Casimir bounds for spins 1 on a 4×4 grid

All 16 sites have spin s = 1. H = Σ J Sᵢ·Sⱼ over 24 bonds:
J = 1 on 1–2, 1–5, 2–3, 2–6, 3–4, 3–7, 4–8, 5–6, 5–9, 6–7, 6–10, 7–8, 7–11, 8–12, 9–10, 9–13, 10–11, 10–14, 11–12, 11–15, 12–16, 13–14, 14–15, 15–16
Bound E₀, the lowest of its 4.3×10⁷ energies, by splitting H into solvable pieces.

Bounds are rounded outwards (lower ones down, upper ones up). Gaps, the slack and its shares come from the printed numbers.

If H is a sum of pieces, E₀ is at least the sum of their lowest eigenvalues. S(A) sums the spins on the sites A, so S(A)² = Σ s(s+1) + 2Σ Sᵢ·Sⱼ. Two such spins of sizes a and b, coupled to c (written a ⊗ b → c), have S(A)·S(B) = [c(c+1) − a(a+1) − b(b+1)]/2. Images are under the 8 symmetries generated by (1 4)(2 3)(5 8)(6 7)(9 12)(10 11)(13 16)(14 15) and (2 5)(3 9)(4 13)(7 10)(8 14)(12 15).

Minimizing each bond, E₀ ≥ −24×1×(1 + 1) = −48. That would need S₆·S(2,5,7,10) = −4×2 = −8, below its minimum −5.

A star is a site with some of its neighbours. A linear program shares the couplings among stars:
  0.5 S₆·S(2,5,7,10) ≥ −0.5×1×(4 + 1) = −2.5; likewise S₇·S(3,6,8,11), S₁₀·S(6,9,11,14) and S₁₁·S(7,10,12,15)
  0.5 S₂·S(1,3,6) ≥ −0.5×1×(3 + 1) = −2 [8 images]
  0.5 S₁·S(2,5) ≥ −0.5×1×(2 + 1) = −1.5; likewise S₄·S(3,8), S₁₃·S(9,14) and S₁₆·S(12,15)
Pairs in several pieces get their full J: 2×0.5 = 1 on 1–2, 2–3, 2–6, 6–7 (and pairs equivalent by symmetry). So E₀ ≥ −4×2.5 − 8×2 − 4×1.5 = −32. Bicliques such as S(1,6)·S(2,5) gain nothing.

Any state's mean energy bounds E₀ from above. A collinear state with 2, 4, 5, 7, 10, 12, 13, 15 down satisfies every bond and gives −24×1 = −24. In a coupled state Sᵢ acts as gᵢS(A) (projection theorem), with g = 1 at first. Joining A to B adds the energy K times the product S(A)·S(B), where K = Σ J gᵢgⱼ over the bonds between them:
  Align S(1,3,6) to 3: g = 1/3.
  Align S(4,7) to 2: g = 1/2.
  Align S(5,10,13) to 3: g = 1/3.
  Align S(8,11,16) to 3: g = 1/3.
  S(1,3,6) with S₂, 3 ⊗ 1 → 2: product (6 − 12 − 2)/2 = −4, K = 3×1×(1/3) = 1, energy −4; g scales by (12 − 4)/6 = 4/3 and −1/3.
  S(8,11,16) with S₁₂, 3 ⊗ 1 → 2: product (6 − 12 − 2)/2 = −4, K = 3×1×(1/3) = 1, energy −4; g scales by (12 − 4)/6 = 4/3 and −1/3.
  S(5,10,13) with S₉, 3 ⊗ 1 → 2: product (6 − 12 − 2)/2 = −4, K = 3×1×(1/3) = 1, energy −4; g scales by (12 − 4)/6 = 4/3 and −1/3.
  S(1,2,3,6) with S(8,11,12,16), 2 ⊗ 2 → 4: product (20 − 6 − 6)/2 = 4, K = 0, energy 0; g scales by 1/2 and 1/2.
  S(5,9,10,13) with S₁₅, 2 ⊗ 1 → 3: product (12 − 6 − 2)/2 = 2, K = 0, energy 0; g scales by (6 + 2)/12 = 2/3 and 1/3.
  S(5,9,10,13,15) with S₁₄, 3 ⊗ 1 → 2: product (6 − 12 − 2)/2 = −4, K = 2×1×(8/27) + 1×(1/3) = 25/27, energy −100/27; g scales by (12 − 4)/6 = 4/3 and −1/3.
  S(4,7) with S(5,9,10,13,14,15), 2 ⊗ 2 → 4: product (20 − 6 − 6)/2 = 4, K = 0, energy 0; g scales by 1/2 and 1/2.
  S(1,2,3,6,8,11,12,16) with S(4,5,7,9,10,13,14,15), 4 ⊗ 4 → 0: product (0 − 20 − 20)/2 = −20, K = 4×1×(16/81)×(2/9) + 6×1×(2/9)×(1/4) + 2×1×(2/9)×(2/9) = 443/729, energy −8860/729.
So E₀ ≤ −3×4 − 100/27 − 8860/729 < −27.857, with S = 0.

method | certified E₀ | relative gap to −30.091
24 bonds | ≥ −48.000 | 60%
+ 80 stars | ≥ −32.000 | 6.3%
+ 9 bicliques | ≥ −32.000 | 6.3%
+ mixtures of S(A)², S(B)², S(A)·S(B) on pairs, ≤ 6 connected sites, stars or bicliques (0.2 s) | ≥ −32.000 | 6.3%
SDP, ⟨O†O⟩ ≥ 0 for O linear in the spins (21 moments, <0.1 s) | ≥ −48.001 | 60%
SDP, O quadratic (997 moments, 3 s) | ≥ −30.353 | 0.87%
collinear | ≤ −24.000 | 20%
coupled | ≤ −27.857 | 7.4%
matrix-product state (80 multiplets kept, S = 0, 2 s) | ≤ −30.091 | 0

Uncertified ⟨Sᵢ·Sⱼ⟩, averaged over images, in the matrix-product state (coupled state in brackets): −1.389 (−1.159) on 1–2, −1.194 (−1.333) on 2–3, −1.206 (−1.159) on 2–6, −1.139 (−0.995) on 6–7. The last split's slack, −30.091 + 32 = 1.909, divides among its pieces by how far their means in that state (from unrounded correlations) exceed their minima:
piece | mean | minimum | share with images
0.5 S₂·S(1,3,6) | −1.894 | −2 | 44%
0.5 S₆·S(2,5,7,10) | −2.345 | −2.5 | 32%
0.5 S₁·S(2,5) | −1.389 | −1.5 | 23%
Rounding makes the shares total 99%.